Ground-state bootstrap of two coupled Kerr oscillators

Bosonic modes a and b have, with no cut-off on the number of quanta,
  H = a†²a² + a†a + b†²b² − 2b†b + 0.5(a†b + b†a).
Bound its lowest eigenvalue E₀ on both sides.

Bounds, including derived ones, are rounded outwards (lower ones down, upper ones up). Widths, growth factors and percentages come from the printed numbers.

H conserves a†a + b†b. Means are taken in a ground state, averaged over all phase rotations that fix H and complex conjugation, so they are real. The equations of motion are
  [a, H] = 2a†a² + a + 0.5b
  [b, H] = 2b†b² + 0.5a − 2b
Stationarity, ⟨[O, H]⟩ = 0, gives
  O = a†b: −2⟨a†b†a²⟩ + 2⟨b†²ab⟩ + 0.5⟨a†a⟩ − 3⟨b†a⟩ − 0.5⟨b†b⟩ = 0
No operator lowers the ground energy, so ⟨O†[H, O]⟩ ≥ 0:
  O = a: −2⟨a†²a²⟩ − ⟨a†a⟩ − 0.5⟨b†a⟩ ≥ 0
  O = a†: 2⟨a†²a²⟩ + 5⟨a†a⟩ + 0.5⟨b†a⟩ + 1 ≥ 0
  O = b: −2⟨b†²b²⟩ − 0.5⟨b†a⟩ + 2⟨b†b⟩ ≥ 0
  O = b†: 2⟨b†²b²⟩ + 0.5⟨b†a⟩ + 2⟨b†b⟩ − 2 ≥ 0
  O = a†a: −0.5⟨b†a⟩ ≥ 0
  O = a†b: 2⟨a†²b†a²b⟩ − 2⟨a†b†²ab²⟩ − 0.5⟨a†b†a²⟩ + 7⟨a†b†ab⟩ + 0.5⟨b†²ab⟩ − 2⟨b†²b²⟩ − 0.5⟨b†a⟩ + 3⟨b†b⟩ ≥ 0

A product of two consecutive integers is nonnegative, so it may be subtracted:
  H − 0.00101(a†a − 1)(a†a − 2) − 0.634(b†b − 1)(b†b − 2) − 0.00259(b†b − 2)(b†b − 3) − 0.0122(a†a + b†b − 1)(a†a + b†b − 2) − 0.0243(a†a + b†b − 2)(a†a + b†b − 3) = 0.96249a†²a² − 0.073a†b†ab + 0.32691b†²b² + 1.12362a†a + 0.5(a†b + b†a) − 0.60004b†b − 1.45576
This equals −2.44 + 0.76949(a†²)(a²) + v†Gv, where the positive pivots of G's Gaussian elimination show that it is a sum of squares:
  v = (b†b, b†a, a†b, a†a, 1), G = [0.32691, 0.141, −0.141, −0.21885, −0.505325; 0.141, 0.281, 0, −0.106, −0.02; −0.141, 0, 0.0837, 0.106, 0.273; −0.21885, −0.106, 0.106, 0.193, 0.32481; −0.505325, −0.02, 0.273, 0.32481, 0.98424], pivots ≈ 0.33, 0.22, 0.0061, 0.0098, 0.024
    v†Gv = 0.193a†²a² − 0.073a†b†ab + 0.32691b†²b² + 1.12362a†a + 0.5(a†b + b†a) − 0.60004b†b + 0.98424
So E₀ ≥ −2.44. With squares only, the optimum has ⟨(a†a + b†b − 1)(a†a + b†b − 2)⟩ = −0.18, which no whole number of quanta allows. Imposing the sign of such products, near the mean numbers that diagonalization gives for the Kerr modes and their total, closes 75% of its distance from the best upper bound found below.

By themselves, squares O†O with O above degree 2 add nothing, since their leading terms can't cancel. They count in the rows that impose both ⟨O†O⟩ ≥ 0 and ⟨O†[H, O]⟩ ≥ 0, which do not use the products. The table has the least and greatest ⟨H⟩ that the constraints allow, for all O up to a degree, from exactly checked semidefinite duals. The width between them is relative to 1.16, the best upper bound's gain over the best coherent state, whose energy is about −1.224.

constraints | free moments | lower | upper | width | seconds
squares only | 9 | −2.4584 | none | — | 0.03
squares and such products | 9 | −2.4022 | none | — | 0.06
both, degree 2 | 14 | −2.457 | −0.602 | 1.6 | 0.07
both, degree 3 | 23 | −2.3849 | −2.256 | 0.11 | 0.2
both, degree 4 | 34 | −2.38318468 | −2.38318467 | 8.6×10⁻⁹ | 0.5

A trial state with 30 oscillator states a mode gives E₀ ≤ −2.38318467. With constraints left out at degree 3, each bound's distance from the opposite end of the best interval, [−2.38318468, −2.38318467], grows by the factor in brackets:

restriction | lower | upper
O above degree 2 only annihilates | −2.409 (×15) | −0.604 (×14)
O above degree 2 has at most one creation operator | −2.396 (×7.5) | −0.697 (×13)
no O above degree 2 mixes modes | −2.449 (×38) | −2.076 (×2.4)
⟨O†[H, O]⟩ ≥ 0 only to degree 2, stationarity kept | −2.396 (×7.5) | −0.697 (×13)
⟨O†O⟩ only to degree 2 | −2.398 (×8.6) | −2.248 (×1.1)

With ⟨H⟩ at most the trial state's energy, the constraints bound other means, beside uncertified values.

mean of | certified at degree 3 | an optimum with squares only
a†a | [0.218, 0.235] | 0.14
b†b | [1.711, 1.769] | 1.57
a†²a² | [0.0055, 0.0071] | 0.00097
a†b + b†a | [−1.253, −1.173] | −0.93
a†b†ab | [0.217, 0.238] | 0.12

The best coherent state, rounded to a = −0.4 and b = 1, gives E₀ ≤ −1.214. On the Fock states |0, 2⟩, |1, 1⟩, |2, 0⟩,
  H = [−2, 0.5√2, 0; 0.5√2, −1, 0.5√2; 0, 0.5√2, 4],
and the vector (1, −0.54, 0.06) gives E₀ ≤ −2.38318. The ratio ⟨a†²a²⟩/⟨a†a⟩² is in [0.099, 0.150], so the number distribution is narrower than Poisson's. The covariance of a†a and b†b is negative, in [−0.199, −0.134].